Does a stack of two dielectric layers reflect at every angle up to 45°?

An infinite stack of period 1 has thicknesses d = 0.8 and 0.2 and permittivities ε = 5 and 10. Let ν be the period over the vacuum wavelength, and λ = (2πν)². Light that has angle θ in vacuum obeys −(p u′)′ = λ w u, with p = 1 and w = ε − sin²θ for TE waves, or p = 1/ε and w = 1 − sin²θ/ε for TM waves. The first gap runs from ν₁ to ν₂. Is any frequency in it for both polarizations and all θ ≤ 45°?

Bounds are rounded outwards (lower ones down, upper ones up). Percentages come from the printed numbers.

As θ grows w falls, so by min–max every edge rises, and only ν₂ at 0° and ν₁ at 45° matter. At 0° the two polarizations have the same bands, so start there with TE. The edges are the two lowest antiperiodic eigenvalues λⱼ = 1/xⱼ, and by Hadamard's theorem the period's transfer matrix has (2 + tr T)/4 = Π(1 − λxⱼ). A layer with r = d/p, m = wd and φ² = λrm multiplies (u, pu′) by [[cos φ, r sin φ/φ], [−λm sin φ/φ, cos φ]]. The running product T is a power series with exact rational coefficients, shown here cut short and rounded:

through layer | r | m | T₁₁ | T₁₂ | T₂₁ | T₂₂
1 | 0.8 | 4 | 1 − 1.6λ + 0.42667λ² | 0.8 − 0.42667λ | −4λ + 2.1333λ² | 1 − 1.6λ + 0.42667λ²
2 | 0.2 | 2 | 1 − 2.6λ + 1.2333λ² | 1 − 0.92λ | −6λ + 6.2667λ² | 1 − 3.4λ + 1.7133λ²

The full, unrounded product has
(2 + tr T)/4 ≈ 1 − 1.5 λ + 0.73666667 λ² − 0.14413333 λ³ + 0.015093651 λ⁴ − 0.00098328466 λ⁵ + …

The xⱼ are the Green's operator's eigenvalues, all positive, and Newton's identities give its traces sₙ = Σ xⱼⁿ:
s₁ = Σr Σm/4 = 1×6/4 = 1.5
s₂ ≈ 1.5 s₁ − 0.73666667 × 2 ≈ 0.77666666
s₃ ≈ 1.5 s₂ − 0.73666667 s₁ + 0.14413333 × 3 ≈ 0.49239998
s₄ ≈ 1.5 s₃ − 0.73666667 s₂ + 0.14413333 s₁ − 0.015093651 × 4 ≈ 0.32228092
s₅ ≈ 1.5 s₄ − 0.73666667 s₃ + 0.14413333 s₂ − 0.015093651 s₁ + 0.00098328466 × 5 ≈ 0.21490623

Since x₁ ≤ s₁, ν₁ ≥ 0.129 (Lyapunov, Krein). The ratio sₙ/sₙ₋₁ bounds x₁ from below, being a weighted mean of the xⱼ. Likewise the roots of (s₃ − xs₂)(s₅ − xs₄) = (s₄ − xs₃)² are Ritz values, and bound x₁ and x₂ from below. From these s₂ to s₅, x² − 1.047442x + 0.2491150 ≈ 0, so x₁ ≥ 0.68236 and x₂ ≥ 0.365. Each leaves less of s₅ for the other: x₁⁵ + x₂⁵ ≤ s₅, with x₂ ≤ x₁, gives x₁ ≤ 0.73079 and x₂ ≤ 0.583. The exact traces confirm all four. Without rounding, in terms of ν = 1/(2π√x), and ending at other traces, against a true gap of about 0.033133 (uncertified, from the roots of 2 + tr T):

last trace | ν₁ | ν₂ | share of the gap proved
1 | ≥ 0.129 | ≥ 0.183 | none
2 | [0.169, 0.222] | ≥ 0.201 | none
3 | [0.179, 0.200] | ≥ 0.202 | 6.04%
4 | [0.183, 0.197] | [0.204, 0.537] | 21.1%
5 | [0.1861, 0.1927] | [0.208, 0.264] | 46.2%
6 | [0.1885, 0.1897] | [0.2175, 0.2269] | 83.9%
7 | [0.18895, 0.18908] | [0.2213, 0.2228] | 97.2%
8 | [0.188999, 0.189011] | [0.22203, 0.22222] | 99.7%
9 | [0.1890039, 0.1890050] | [0.222124, 0.222147] | 99.96%

For TM at 45°:

through layer | r | m | T₁₁ | T₁₂ | T₂₁ | T₂₂
1 | 4 | 0.72 | 1 − 1.44λ + 0.3456λ² | 4 − 1.92λ | −0.72λ + 0.3456λ² | 1 − 1.44λ + 0.3456λ²
2 | 2 | 0.19 | 1 − 3.07λ + 1.4076λ² | 6 − 5.6867λ | −0.91λ + 0.76803λ² | 1 − 2.39λ + 1.0382λ²

The full, unrounded product has
(2 + tr T)/4 ≈ 1 − 1.365 λ + 0.6114417 λ² − 0.1091887 λ³ + 0.01043798 λ⁴ − 0.0006207710 λ⁵ + …

s₁ = Σr Σm/4 = 6×0.91/4 = 1.365
s₂ ≈ 1.365 s₁ − 0.6114417 × 2 ≈ 0.6403416
s₃ ≈ 1.365 s₂ − 0.6114417 s₁ + 0.1091887 × 3 ≈ 0.3670145
s₄ ≈ 1.365 s₃ − 0.6114417 s₂ + 0.1091887 s₁ − 0.01043798 × 4 ≈ 0.2167339
s₅ ≈ 1.365 s₄ − 0.6114417 s₃ + 0.1091887 s₂ − 0.01043798 s₁ + 0.0006207710 × 5 ≈ 0.1302079

From these s₂ to s₅, x² − 0.938533x + 0.199458 ≈ 0, so x₁ ≥ 0.61332 and x₂ ≥ 0.325. Then x₁ ≤ 0.66142 and x₂ ≤ 0.535. The exact traces confirm all four. Without rounding, in terms of ν = 1/(2π√x), and ending at other traces, against a true gap of about 0.032484:

last trace | ν₁ | ν₂ | share of the gap proved
1 | ≥ 0.136 | ≥ 0.192 | none
2 | [0.177, 0.233] | ≥ 0.211 | none
3 | [0.188, 0.211] | ≥ 0.212 | 3.08%
4 | [0.192, 0.207] | [0.214, 0.579] | 21.5%
5 | [0.1956, 0.2033] | [0.217, 0.280] | 42.2%
6 | [0.1984, 0.2000] | [0.226, 0.237] | 80.0%
7 | [0.19900, 0.19917] | [0.2307, 0.2323] | 97.1%
8 | [0.199066, 0.199082] | [0.23144, 0.23165] | 99.6%
9 | [0.1990726, 0.1990741] | [0.231543, 0.231569] | 99.95%

So ν₁ at 45° lies in [0.1990726, 0.1990741] for TM, and nine traces likewise put it in [0.19606, 0.19607] for TE, against [0.222124, 0.222147] for ν₂ at 0°. Hence 0.1990741 < ν < 0.222124 is in the gap throughout, which is 70% of the gap proved at 0°.